Lowest level of a tetromino with attractive walls

A · ·
B C D

In the union of these 4 unit squares, a particle has the energy ∫|∇ψ|² + ∮αψ², so that ∂ψ/∂n + αψ = 0 on the boundary. Here α = −1.5 on every wall. Bound the lowest eigenvalue λ, in the continuum. How does λ respond to a change of one wall?

Bounds are rounded outwards (lower ones down, upper ones up). Gaps come from the printed bounds.

A constant ψ gives λ ≤ (−1.5×10)/4 = −15/4. Along a straight run of squares, the energy per unit probability is at least the lowest level of an interval with the same length and end coefficients.

direction | runs | length | α at the ends | level ≥
along x | A | 1 | −1.5, −1.5 | −3.9219
along x | BCD | 3 | −1.5, −1.5 | −2.3431
along y | AB | 2 | −1.5, −1.5 | −2.6303
along y | C, D | 1 | −1.5, −1.5 | −3.9219

No square's two runs are cheaper than A's, so slicing gives λ ≥ −6.5522.

From above, try a piecewise bilinear ψ with these corner values:

 7  7  ·  ·
 2  1  3 13
 3  1  3 13

Summed over A to D, ∫|∇ψ|² = (184 + 16 + 24 + 600)/6 = 412/3 and ∫ψ² = (742 + 118 + 156 + 2604)/36 = 905/9. The integral of ψ² is 1270/3 where α = −1.5. So λ ≤ −4479/905 ≤ −4.949.

Hersch's method gives each shared edge its own number p, and adds p∫ψ² over that edge to the energy on one side and −p∫ψ² on the other, which changes nothing in total. Each square then separates into intervals with these Robin coefficients at their ends (α at walls), and λ is at least the lowest square's level. The table gives each interval's two coefficients and its ground state, with rounded constants and coordinates measured within the square, and adds up the exact levels, each rounded down.

square | x ends: ground state | y ends: ground state | level ≥
A | (−1.5, −1.5): cosh(1.98x − 0.99) | (1.32, −1.5): cosh(1.51y + 1.4) | −3.9219 − 2.2797 = −6.2016
B | (−1.5, 0.22): cosh(1.60(1−x) + 0.14) | (−1.5, −1.32): cosh(1.91(1−y) − 0.85) | −2.5484 − 3.6471 = −6.1955
C | (−0.22, −1.32): cosh(1.51x − 0.15) | (−1.5, −1.5): cosh(1.98y − 0.99) | −2.2694 − 3.9219 = −6.1913
D | (1.32, −1.5): cosh(1.51x + 1.4) | (−1.5, −1.5): cosh(1.98y − 0.99) | −2.2797 − 3.9219 = −6.2016

Hence λ ≥ −6.2016, set by A and D. Subdividing tightens this. Each row below uses the optimal p on its grid for the lower bound, and Rayleigh–Ritz with piecewise biquadratic functions for the upper one. Graded parts grow as 1:3:5:… from both ends.

parts per side | numbers p | functions | lower | upper | gap/(−upper) | time
1 | 3 | 27 | −6.2008 | −6.1766 | 0.39% | 7 ms
2 equal | 22 | 85 | −6.1941 | −6.1895 | 0.074% | 10 ms
4 graded | 108 | 297 | −6.1925 | −6.1914 | 0.018% | 20 ms
8 graded | 472 | 1105 | −6.19204 | −6.19183 | 0.0034% | 50 ms
16 graded | 1968 | 4257 | −6.191913 | −6.191867 | 0.00074% | 0.2 s

With a single wall changed, the same two methods give these enclosures of λ, for each of the six walls.

wall | α | lower | upper
top of A | −1.5 → 0 | −6.170 | −6.169
top of CD | −1.5 → 0 | −6.115 | −6.113
right of A | −1.5 → 0 | −6.170 | −6.169
left of AB | −1.5 → 0 | −6.168 | −6.167
bottom of BCD | −1.5 → 0 | −6.077 | −6.076
right of D | −1.5 → 0 | −6.131 | −6.129